Five s and d bosons between the U(5) and SU(3) limits: the lowest L = 2 level

In the interacting boson model of a nucleus, five bosons occupy one s and five d states. With n_d the number of d bosons, d̃_m = (−1)^m d_(−m) and T_k = [d† × d̃] coupled to rank k,
H = 25 n_d − Q·Q − 2 T₃·T₃, Q = d†s + s†d̃ − (√7/2) T₂,
in units of the quadrupole strength. Bound E, the lowest energy with angular momentum L = 2.

After allowing for any numerical error, bounds are rounded outwards (lower ones down, upper ones up), and gaps come from the printed numbers. In the pair matrices, diagonal elements are rounded down, and the others away from zero.

Q is a generator of SU(3), and Q·Q = C/2 − 3L(L + 1)/8, with the Casimir C = λ² + μ² + λμ + 3λ + 3μ. Also T₃·T₃ = τ(τ + 3)/2 − L(L + 1)/10, with τ the d bosons' seniority. So at L = 2, H = f − 0.5 C, with f = 25 n_d − τ(τ + 3) + 3.45, and E is at least the sum of the parts' minima. This L allows τ = 1, 2, 4, 5 with n_d = τ, τ + 2, …, and f is least at n_d = 1, τ = 1. With C ≤ 10·13 (at λ = 10, μ = 0), E ≥ 24.45 − 65 ≥ −40.55.

H is also a sum over 10 pairs, once one-body terms are shared among 4 partners. On the pair states (s², d²) of spin 0, (sd, d²) of spin 2 and d² of spin 4, the pair Hamiltonian, rounded so that its lowest eigenvalues can only fall, is [−2.5, −4.4722; −4.4722, 11.825], [1.6125, 3.7417; 3.7417, 7.275] and 8.325, with lowest eigenvalues ≥ −3.7816, −0.2485 and 8.325. So E ≥ 10·(−3.7816) ≥ −37.82. Fixing ⟨L·L⟩ = 6 gives −26.77.

Squares of one-body operators can't be negative, so they can be subtracted from H first, as can any multiple of L·L − 6, which vanishes in this sector. The best choice, rounded, is O₁†·O₁ + 0.95 (L·L − 6), with O₁ = −0.3 d†s + 1.3 s†d̃ + 0.2 (√7/2) T₂. The pair matrices become [−2.155, −2.7281; −2.7281, 19.925], [−1.575, 3.3675; 3.3675, 9.845] and −2.475, with lowest eigenvalues ≥ −2.4871, −2.4941 and −2.475. So E ≥ 10·(−2.4941) ≥ −24.95. Unrounded, the bound is −24.85. Reoptimized, it falls to −26.77 without the squares of rank 2, while any other one kind can be left out to these digits.

The lowest L = 2 states of the three symmetry limits, and diagonalization (25 states), give upper bounds. The relaxations' moments are uncertified.
source | bound on E | ⟨n_d⟩ | ⟨n_d²⟩ | ⟨Q·Q⟩ | ⟨T₃·T₃⟩
U(5) vibrator | ≤ −8.54 | 1.00 | 1.00 | 30.75 | 1.40
O(6) γ-soft rotor | ≤ −0.14 | 2.00 | 5.20 | 47.35 | 1.40
SU(3) rotor | ≤ 7.50 | 3.07 | 10.69 | 62.75 | 3.30
diagonalization | ≤ −16.26 | 1.37 | 2.37 | 46.60 | 1.89
with squares (30 ms) | ≥ −24.85 | 0.53 | 2.09 | 37.03 | 0.54
pairs and L·L (20 ms) | ≥ −26.77 | 0.54 | 2.70 | 40.07 | 0.09
So −24.85 ≤ E ≤ −16.26, with the lower bound from the unrounded squares, which aren't printed. Relative to the quadrupole energy 46.60, the gaps are 52% for the separate Casimirs, 23% for pairs with ⟨L·L⟩ fixed and 18% with squares. Those last two fix only the mean of L·L, and mixing 3/55 of the true L = 10 level into the L = 0 one meets that at the energy (3/55)·83.25 + (52/55)·(−30.35) ≈ −24.15, which no positivity condition could exclude.

Two lower bounds and the upper bound, for even L up to 8:
L | Casimirs | with squares | E ≤
0 | −65.00 | −30.51 | −30.35
2 | −40.55 | −24.85 | −16.26
4 | −13.50 | −11.38 | 1.68
6 | 16.15 | 11.31 | 24.09
8 | 48.40 | 43.05 | 51.20
E(2) − E(0) lies between 5.50 and 14.25, and the ratio [E(4) − E(0)]/[E(2) − E(0)] between 1.34 and 5.83.